A wire network of four cells at flux 1/6 per square

· 1 1 2
3 4 1 ·
3 4 1 ·

Equal digits mark the unit squares of one cell, and thin wires follow the cells' outlines. With f = 1/6 flux quanta per square, bound the lowest eigenvalue λ of (−i d/ds − a)², where a is the vector potential along a wire and junctions are Kirchhoff. In a superconductor, λ sets the Little–Parks shift of Tc.

Bounds are rounded outwards (lower ones down, upper ones up). Percentages come from the printed bounds.

From the picture's lower left corner, the junctions are at A(3, 3), B(1, 2), C(3, 2), D(1, 0), E(2, 0). A ring of length P whose flux is δ from an integer costs at least (2πδ/P)². Share out each wire's kinetic energy among rings:

cells enclosed | wires | P | flux | level | share | share×level ≥
1 | AB AC BE CE | 10 | 2/3 | π²/225 | 1/2 | 0.0219
2 | AC AC′ | 4 | 1/6 | π²/144 | 1/2 | 0.0342
3 | BD BD′ | 6 | 1/3 | π²/81 | 1/2 | 0.0609
4 | BD BE DE | 6 | 1/3 | π²/81 | 1/2 | 0.0609
1, 2, 3, 4 | AB AC′ BD′ CE DE | 14 | 3/2 | π²/196 | 1/2 | 0.0251

No wire's shares may exceed 1 in all, and each wire collects share×level from every ring through it. The phase θ is for later.

wire | cells beside it | ℓ | θ = 2πf∫x dy | share used | cost per probability
AB | 1 | 3 | −π/3 | 1 | 0.0219 + 0.0251 = 0.0470
AC | 1, 2 | 1 | −π | 1 | 0.0219 + 0.0342 = 0.0561
AC′ | 2 | 3 | −4π/3 | 1 | 0.0342 + 0.0251 = 0.0593
BD | 3, 4 | 2 | −2π/3 | 1 | 0.0609 + 0.0609 = 0.1218
BD′ | 3 | 4 | 0 | 1 | 0.0609 + 0.0251 = 0.0860
BE | 1, 4 | 3 | −4π/3 | 1 | 0.0219 + 0.0609 = 0.0828
CE | 1 | 3 | −2π | 1 | 0.0219 + 0.0251 = 0.0470
DE | 4 | 1 | 0 | 1 | 0.0609 + 0.0251 = 0.0860

The cheapest wire bounds the whole, so λ ≥ 0.0470, set by AB and CE. From above, London's trial state has constant modulus. If its phase winds (1, 0, 0, 0) times around the cells, its loop currents 2πj obey Kirchhoff's equations, with lengths as resistances and winding − flux as the source:

10j₁ − j₂ − 3j₄ = 1 − 2/3
−j₁ + 4j₂ = −1/6
6j₃ − 2j₄ = −1/3
−3j₁ − 2j₃ + 6j₄ = −1/3

Thus j ≈ (0.00517, −0.04037, −0.08236, −0.08043), and Σj×(right side) ≈ 0.062715. Times 4π², over the total length 20, this gives λ ≤ 0.1238. The windings (1, 0, 1, 0) give the next-lowest value, 0.1774.

Solving on each wire gives an exact count. The levels below k² number Σ⌊kℓ/π⌋ plus the negative pivots of the Hermitian matrix with diagonal Σ cot kℓ and off-diagonals −Σexp(iθ)/sin kℓ.

Here every kℓ is below π, so only the pivots count.

k | pivots, A to E | count
0.2965 | 4.89, 3.17, 0.875, 4.05, 0.0057 | 0
0.2966 | 4.89, 3.17, 0.874, 4.05, −0.00050 | 1

The count gives 0.087912 ≤ λ ≤ 0.087972. The rings reach 53% of that upper bound, and London's exceeds it by 41%.

The three methods at this and other fields:

flux f | rings' bound, best shares | λ | London's bound | windings
1/12 | 0.0376 | 0.0826 to 0.0827 | 0.0871 | (0, 0, 0, 0)
1/6 | 0.0476 | 0.087912 to 0.087972 | 0.124 | (1, 0, 0, 0)
1/4 | 0.0632 | 0.111 to 0.112 | 0.159 | (1, 0, 0, 1)
1/3 | 0.0403 | 0.153 to 0.154 | 0.172 | (1, 0, 1, 1)
5/12 | 0.0529 | 0.0859 to 0.0860 | 0.144 | (2, 0, 1, 1)
1/2 | 0.0197 | 0.0320 to 0.0321 | 0.128 | (2, 0, 1, 1)